Anticommuting sets for the XXZ model on an open chain of four sites

Each site has a spin ½ with Pauli matrices X, Y, Z, and a string is a product of these. Enclose the lowest eigenvalue E₀ of
  (a) H = X₁X₂ + Y₁Y₂ + X₂X₃ + Y₂Y₃ + X₃X₄ + Y₃Y₄ + 3Z₁Z₂ − Z₂Z₃ + 3Z₃Z₄
  (b) H = −2X₁X₂ − 2Y₁Y₂ − 2X₂X₃ − 2Y₂Y₃ − 2X₃X₄ − 2Y₃Y₄ + Z₁Z₂ + Z₂Z₃ + Z₃Z₄

Bounds are rounded outwards (lower ones down, upper ones up). Percentages come from the rounded numbers as printed.

(a) Giving each term its own lowest eigenvalue, E₀ ≥ −13. These terms anticommute:
  X₁X₂ with Y₂Y₃, Z₂Z₃
  Y₁Y₂ with X₂X₃, Z₂Z₃
  X₂X₃ with Y₃Y₄, Z₁Z₂, Z₃Z₄
  Y₂Y₃ with X₃X₄, Z₁Z₂, Z₃Z₄
  X₃X₄ with Z₂Z₃
  Y₃Y₄ with Z₂Z₃
A sum Σ aP of mutually anticommuting strings squares to Σ a², so it is at least −√(Σ a²). Splitting the terms into such groups,
  3Z₁Z₂ + X₂X₃ ≥ −√(9 + 1) = −√10
  −Z₂Z₃ + X₃X₄ ≥ −√(1 + 1) = −√2
  Y₂Y₃ + 3Z₃Z₄ ≥ −√(1 + 9) = −√10
  X₁X₂ + Y₁Y₂ + Y₃Y₄ ≥ −3 (term by term)
and E₀ ≥ −3 − √2 − 2√10 ≥ −10.7388.

Putting a = ⟨P⟩ gives Σ⟨P⟩² ≤ 1 on any such set. These inequalities can be added with weights, even where the sets overlap. The weighted sets
  3 × {X₂X₃, Z₁Z₂}
  1 × {X₁X₂, Z₂Z₃}
  1 × {Y₁Y₂, Z₂Z₃}
  1 × {X₃X₄, Z₂Z₃}
  3 × {Y₂Y₃, Z₃Z₄}
  1 × {Y₃Y₄, Z₂Z₃}
add up to ⟨X₁X₂⟩² + ⟨Y₁Y₂⟩² + 3⟨X₂X₃⟩² + 3⟨Y₂Y₃⟩² + ⟨X₃X₄⟩² + ⟨Y₃Y₄⟩² + 3⟨Z₁Z₂⟩² + 4⟨Z₂Z₃⟩² + 3⟨Z₃Z₄⟩² ≤ 10. By Cauchy–Schwarz, with each squared coupling divided by its coefficient in that sum,
  ⟨H⟩² ≤ 10·(1 + 1 + 1/3 + 1/3 + 1 + 1 + 9/3 + 1/4 + 9/3) = 655/6,
so E₀ ≥ −10.4483.

For an upper bound, start from the state with X₁X₂ = Z₁Z₂ = X₃X₄ = Z₃Z₄ = −1. With c = cos θ and s = sin θ, U = exp(iθG/2) has U†PU = cP + i·sPG if P anticommutes with G. Apply U for
  G = Z₂Y₃X₄, c₁ = 24/25, s₁ = −7/25
Only products of the fixed strings have nonzero means in the starting state, so ⟨X₁X₂⟩ = ⟨Y₁Y₂⟩ = ⟨X₃X₄⟩ = ⟨Y₃Y₄⟩ = −c₁ = −24/25, ⟨X₂X₃⟩ = ⟨Y₂Y₃⟩ = 0, ⟨Z₁Z₂⟩ = ⟨Z₃Z₄⟩ = −1, ⟨Z₂Z₃⟩ = −s₁ = 7/25. This gives ⟨H⟩ = −24/25 − 24/25 − 24/25 − 24/25 + 3·(−1) − 7/25 + 3·(−1) = −10.12.

Hence −10.4483 ≤ E₀ ≤ −10.12, a gap of 3.2% of the trial energy's depth below the spectrum's mean (at 0). Numerically (uncertified) E₀ ≈ −10.2127, so the lower bound has 72% of the slack. In the numerical ground state the sets have Σ⟨P⟩² ≈ 0.99, 0.99, 0.99, 0.99, 0.99, 0.99. Equality in the bound would need, among other things, ⟨X₂X₃⟩ ≈ −0.32, ⟨Y₂Y₃⟩ ≈ −0.32 and ⟨Z₂Z₃⟩ ≈ 0.24, where that state has −0.09, −0.09 and 0.21.

(b) Term by term, E₀ ≥ −15. Grouping the terms,
  −2Y₁Y₂ − 2X₂X₃ ≥ −√(4 + 4) = −2√2
  Z₂Z₃ − 2Y₃Y₄ ≥ −√(1 + 4) = −√5
  −2Y₂Y₃ − 2X₃X₄ ≥ −√(4 + 4) = −2√2
  −2X₁X₂ + Z₁Z₂ + Z₃Z₄ ≥ −4 (term by term)
and E₀ ≥ −4 − 4√2 − √5 ≥ −11.8930.

The weighted sets
  2 × {Y₁Y₂, X₂X₃}
  1 × {X₂X₃, Z₁Z₂}
  1 × {X₁X₂, Z₂Z₃}
  1 × {X₁X₂, Y₂Y₃}
  2 × {Y₂Y₃, X₃X₄}
  1 × {Y₂Y₃, Z₃Z₄}
  1 × {X₂X₃, Y₃Y₄}
  1 × {Y₃Y₄, Z₂Z₃}
add up to 2⟨X₁X₂⟩² + 2⟨Y₁Y₂⟩² + 4⟨X₂X₃⟩² + 4⟨Y₂Y₃⟩² + 2⟨X₃X₄⟩² + 2⟨Y₃Y₄⟩² + ⟨Z₁Z₂⟩² + 2⟨Z₂Z₃⟩² + ⟨Z₃Z₄⟩² ≤ 10. By Cauchy–Schwarz,
  ⟨H⟩² ≤ 10·(4/2 + 4/2 + 4/4 + 4/4 + 4/2 + 4/2 + 1 + 1/2 + 1) = 125,
so E₀ ≥ −5√5 ≥ −11.1804.

For an upper bound, start from the state with X₁X₂ = Y₁Y₂ = X₃X₄ = Y₃Y₄ = 1. Apply U in turn for
  G = Y₁Z₂X₃, c₁ = 24/25, s₁ = 7/25
  G = Y₂Z₃X₄, c₂ = 12/13, s₂ = −5/13
Then ⟨X₁X₂⟩ = ⟨X₃X₄⟩ = c₂ = 12/13, ⟨Y₁Y₂⟩ = ⟨Y₃Y₄⟩ = c₁ = 24/25, ⟨X₂X₃⟩ = s₁ = 7/25, ⟨Y₂Y₃⟩ = −s₂ = 5/13, ⟨Z₁Z₂⟩ = ⟨Z₃Z₄⟩ = −c₁c₂ = −288/325, ⟨Z₂Z₃⟩ = s₁s₂ = −7/65. This gives ⟨H⟩ = −2·(12/13) − 2·(24/25) − 2·(7/25) − 2·(5/13) − 2·(12/13) − 2·(24/25) − 288/325 − 7/65 − 288/325 = −3491/325 ≤ −10.7415.

Hence −11.1804 ≤ E₀ ≤ −10.7415, a gap of 4.1% of the trial energy's depth below the spectrum's mean (at 0). Numerically E₀ ≈ −10.8487, so the lower bound has 76% of the slack. In the ground state the sets have Σ⟨P⟩² ≈ 0.98, 0.90, 0.90, 0.98, 0.98, 0.90, 0.98, 0.90. Equality in the bound would need, among other things, ⟨Z₂Z₃⟩ ≈ −0.45, ⟨X₂X₃⟩ ≈ 0.45 and ⟨Y₂Y₃⟩ ≈ 0.45, where that state has −0.26, 0.38 and 0.38.